Ranking 4 shapes of H₆⁵⁺

Shape I: Sites 1–6 are fixed at (0,0,1), (0,1,1), (1,1,0), (1,1,1), (2,1,1) and (2,2,1), in units of 2.2.
Shape II: Sites 1–6 are fixed at (0,2,1), (1,0,0), (1,1,0), (1,1,1), (1,2,1) and (2,2,1), in units of 2.2.
Shape III: Sites 1–6 are fixed at (0,0,0), (0,0,1), (0,1,1), (1,1,0), (1,1,1) and (2,1,1), in units of 2.2.
Shape IV: Sites 1–6 are fixed at (0,0,0), (0,1,0), (0,1,1), (0,2,1), (1,2,1) and (2,2,1), in units of 2.2.
Each site holds a proton. An electron in ℝ³ has H = −½Δ − Σ Zᵢ/rᵢ in atomic units, Zᵢ being the 6 charges and rᵢ its distances to them. How do I, II, III and IV rank by the ground energy E, and by E + U with the nuclear repulsion U?

Bounds are rounded outwards (lower ones down, upper ones up). Differences and the percentage come from the printed bounds.

First, each one's point group, its repulsion, and the upper bound from an atomic orbital exp(−Zᵢrᵢ) on the best site:
I (C₂): U = 5/2.2 + 4/√9.68 + 2/√14.52 + 1/4.4 + 2/√24.2 + 1/√38.72 is in [4.877776, 4.877777]. Site 4 feels the potential 3/2.2 + 2/3.11 ≈ 2.01, and gives E ≤ −2.44.
II (Cs): U = 5/2.2 + 4/√9.68 + 2/√14.52 + 1/4.4 + 1/√24.2 + 2/√29.04 is in [4.884926, 4.884927]. Site 5 feels the potential 3/2.2 + 1/3.11 + 1/4.92 ≈ 1.89, and gives E ≤ −2.33.
III (C₁): U = 5/2.2 + 5/√9.68 + 2/√14.52 + 1/4.4 + 1/√24.2 + 1/√29.04 is in [5.020771, 5.020772]. Site 5 feels the potential 3/2.2 + 1/3.11 + 1/3.81 ≈ 1.95, and gives E ≤ −2.39.
IV (C₁): U = 5/2.2 + 3/√9.68 + 1/√14.52 + 1/4.4 + 2/√24.2 + 2/√29.04 + 1/6.6 is in [4.655876, 4.655877]. Site 3 feels the potential 2/2.2 + 2/3.11 + 1/4.92 ≈ 1.76, and gives E ≤ −2.21.

By Lieb's monotonicity theorem, E can't fall if none of the 15 distances shrinks. No matching of equal nuclei does that for any two of I, II, III and IV.

Write E = −k²/2. Relative to −½Δ + k²/2, each k/rᵢ has the eigenvalue 1/n on the nth shell of Sturmians (hydrogen orbitals with exponent k) about its site. Raising these to 1/(N+1) past shell N can only strengthen the attraction, and dropping them only weaken it, so finite matrices enclose E (Birman–Schwinger). The table has these enclosures, and how many of the 6 pairs they order.
N | I | II | III | IV | by E | by E+U | time
2 | [−3.65, −1.48] | [−3.65, −1.50] | [−3.65, −1.52] | [−3.64, −1.43] | 0 | 0 | 0.2 s
4 | [−2.66, −2.25] | [−2.67, −2.26] | [−2.68, −2.31] | [−2.59, −2.09] | 0 | 0 | 0.2 s
6 | [−2.578, −2.514] | [−2.583, −2.511] | [−2.601, −2.540] | [−2.47, −2.34] | 3 | 3 | 0.6 s
8 | [−2.566, −2.542] | [−2.569, −2.544] | [−2.589, −2.566] | [−2.449, −2.414] | 3 | 5 | 3.0 s

N = 8 leaves open I/II, I/III, II/III in E, and I/II in E + U. The ground state is invariant under its point group, and the same shells give a floor ρ under the second invariant level. So an invariant Gaussian trial function with variance σ² has Temple's E ≥ ⟨H⟩ − σ²/(ρ − ⟨H⟩).
I: 364 functions (25 s) give E ≤ ⟨H⟩ ≤ −2.5565103 and σ² ≤ 2.76×10⁻⁵; with ρ = −2.02, E(I) ≥ −2.5565103 − 2.76×10⁻⁵/0.5365103 ≥ −2.556562.
II: 441 functions (30 s) give E ≤ ⟨H⟩ ≤ −2.559863 and σ² ≤ 3.29×10⁻⁵; with ρ = −2.24, E(II) ≥ −2.559863 − 3.29×10⁻⁵/0.319863 ≥ −2.55997.
III: 678 functions (35 s) give E ≤ ⟨H⟩ ≤ −2.580500 and σ² ≤ 3.60×10⁻⁵; with ρ = −2.28, E(III) ≥ −2.580500 − 3.60×10⁻⁵/0.3005 ≥ −2.58062.

With the best bounds above, the differences in E are II − III in [0.02053, 0.02076], I − II in [0.00330, 0.00346] and IV − I in [0.107, 0.143]. So III < II < I < IV. The widest enclosure is 27% of the least difference between III and IV, 0.1315. The single orbitals wrongly put I below II and I below III. The differences in E + U are I − IV in [0.079, 0.115], II − I in [0.00368, 0.00385] and III − II in [0.11508, 0.11532]. So IV < I < II < III.